20 free fermions in a polyomino of 13 squares

A B C ·
D E F ·
G H I ·
J K L M

A to M are unit squares. Spinless fermions fill the lowest 20 levels λₙ of the continuum −∇² in their union, which has hard walls. Bound each level and the total energy. Do these levels obey Pólya's conjecture?

Bounds are rounded outwards (lower ones down, upper ones up), and the levels' ratios to Pólya's bound are rounded down. Gaps and percentages come from the printed bounds.

With area 13, the Li–Yau bound on the sum is 2π×20²/13 ≥ 193.3. Cutting the region into rectangles, and freeing each side that isn't entirely wall, lowers every level. A rectangle's levels are π² times the sum of (half-waves/length)² along x and y:

piece | size | hard on | levels/π²
ABCDEFGHI | 3×3 | left, right, top | (1/3)² + (1/6)² = 5/36; (1/3)² + (1/2)² = 13/36; (2/3)² + (1/6)² = 17/36; (2/3)² + (1/2)² = 25/36; (1/3)² + (5/6)² = 29/36; 1 + (1/6)² = 37/36; (2/3)² + (5/6)² = 41/36; 1 + (1/2)² = 5/4; (1/3)² + (7/6)² = 53/36; 1 + (5/6)² = 61/36; (2/3)² + (7/6)² = 65/36; (4/3)² + (1/6)² = 65/36; (4/3)² + (1/2)² = 73/36; (1/3)² + (3/2)² = 85/36; 1 + (7/6)² = 85/36; too high: (4/3)² + (5/6)² = 89/36
JKLM | 4×1 | left, right, bottom | (1/4)² + (1/2)² = 5/16; (1/2)² + (1/2)² = 1/2; (3/4)² + (1/2)² = 13/16; 1 + (1/2)² = 5/4; (5/4)² + (1/2)² = 29/16; (1/4)² + (3/2)² = 37/16; too high: (1/2)² + (3/2)² = 5/2

Hard partitions raise every level:

piece | size | levels/π²
ABCDEFGHIJKL | 3×4 | (1/3)² + (1/4)² = 25/144; (1/3)² + (1/2)² = 13/36; (2/3)² + (1/4)² = 73/144; (1/3)² + (3/4)² = 97/144; (2/3)² + (1/2)² = 25/36; (2/3)² + (3/4)² = 145/144; 1 + (1/4)² = 17/16; (1/3)² + 1 = 10/9; 1 + (1/2)² = 5/4; (2/3)² + 1 = 13/9; 1 + (3/4)² = 25/16; (1/3)² + (5/4)² = 241/144; (4/3)² + (1/4)² = 265/144; 1 + 1 = 2; (2/3)² + (5/4)² = 289/144; (4/3)² + (1/2)² = 73/36; (4/3)² + (3/4)² = 337/144; (1/3)² + (3/2)² = 85/36; 1 + (5/4)² = 41/16; too high: (2/3)² + (3/2)² = 97/36
M | 1×1 | 1 + 1 = 2; too high: 1 + 2² = 5

Crouzeix–Raviart levels μₙ on triangles of diameter at most h give 1/λₙ ≤ 1/μₙ + (0.1893h)² (Liu). This proves λ₂₅ ≥ 30.1, which lets the Lehmann–Goerisch method turn 24 piecewise polynomial Ritz functions into lower bounds. Level by level, there are four lower bounds and two upper ones:

n | ≥ cut | ≥ enclosing 4×4 box | ≥ Liu | ≥ Lehmann | ≤ Ritz | ≤ partitioned
1 | 1.37 | 1.23 | 1.70 | 1.7037 | 1.7038 | 1.72
2 | 3.08 | 3.08 | 3.51 | 3.5305 | 3.5306 | 3.57
3 | 3.56 | 3.08 | 4.92 | 4.9520 | 4.9521 | 5.01
4 | 4.66 | 4.93 | 6.48 | 6.5313 | 6.5314 | 6.65
5 | 4.93 | 6.16 | 6.70 | 6.7459 | 6.7460 | 6.86
6 | 6.85 | 6.16 | 9.38 | 9.4876 | 9.4877 | 9.94
7 | 7.95 | 8.01 | 10.26 | 10.3504 | 10.3506 | 10.49
8 | 8.01 | 8.01 | 10.80 | 10.8961 | 10.8962 | 10.97
9 | 10.14 | 10.48 | 11.55 | 11.6961 | 11.6962 | 12.34
10 | 11.24 | 10.48 | 13.24 | 13.4112 | 13.4113 | 14.26
11 | 12.33 | 11.10 | 14.35 | 14.5605 | 14.5607 | 15.43
12 | 12.33 | 12.33 | 15.77 | 16.0100 | 16.0102 | 16.52
13 | 14.53 | 12.33 | 16.34 | 16.5562 | 16.5566 | 18.17
14 | 16.72 | 15.42 | 17.95 | 18.1925 | 18.1933 | 19.74
15 | 17.82 | 15.42 | 19.35 | 19.7391 | 19.7393 | 19.74
16 | 17.82 | 16.03 | 19.43 | 19.7857 | 19.7865 | 19.81
17 | 17.88 | 16.03 | 19.60 | 19.9347 | 19.9356 | 20.02
18 | 20.01 | 17.88 | 22.23 | 22.7102 | 22.7120 | 23.10
19 | 22.82 | 17.88 | 22.89 | 23.2774 | 23.2827 | 23.31
20 | 23.30 | 19.73 | 24.41 | 25.0085 | 25.0113 | 25.30

Below, bracketing sums the cut and partitioned columns, and the finer Liu row and the last row sum theirs. The other rows are separate runs. Rows with a polynomial degree use Lehmann–Goerisch and Ritz, on meshes that are plain or graded towards the re-entrant corners. Liu's totals are compared with the last upper bound.

method | size | total ≥ | total ≤ | gap/upper | time
bracketing | 2 and 2 pieces | 237 | 283 | 16% | –
Liu, h = 0.50 | 296 edges | 221.0 | – | 20% | 60 ms
Liu, h = 0.13 | 4928 edges | 270.8 | – | 1.6% | 0.8 s
degree 2 | 89 functions | no bound, as Ritz value 24 is 35.14 | 300.5 | – | 6 ms
degree 3 | 211 functions | 257 | 277 | 7.2% | 20 ms
degree 3, graded | 313 functions | 259 | 277 | 6.5% | 30 ms
degree 5, graded | 1191 functions | 275.079 | 275.095 | 0.0058% | 80 ms

Pólya's λₙ ≥ 4πn/13 holds for all 20: in order, the levels are at least 1.76, 1.82, 1.70, 1.68, 1.39, 1.63, 1.52, 1.40, 1.34, 1.38, 1.36, 1.38, 1.31, 1.34, 1.36, 1.27, 1.21, 1.30, 1.26, 1.29 times as high. Summed, it would give 202.9, or 74% of the last upper bound.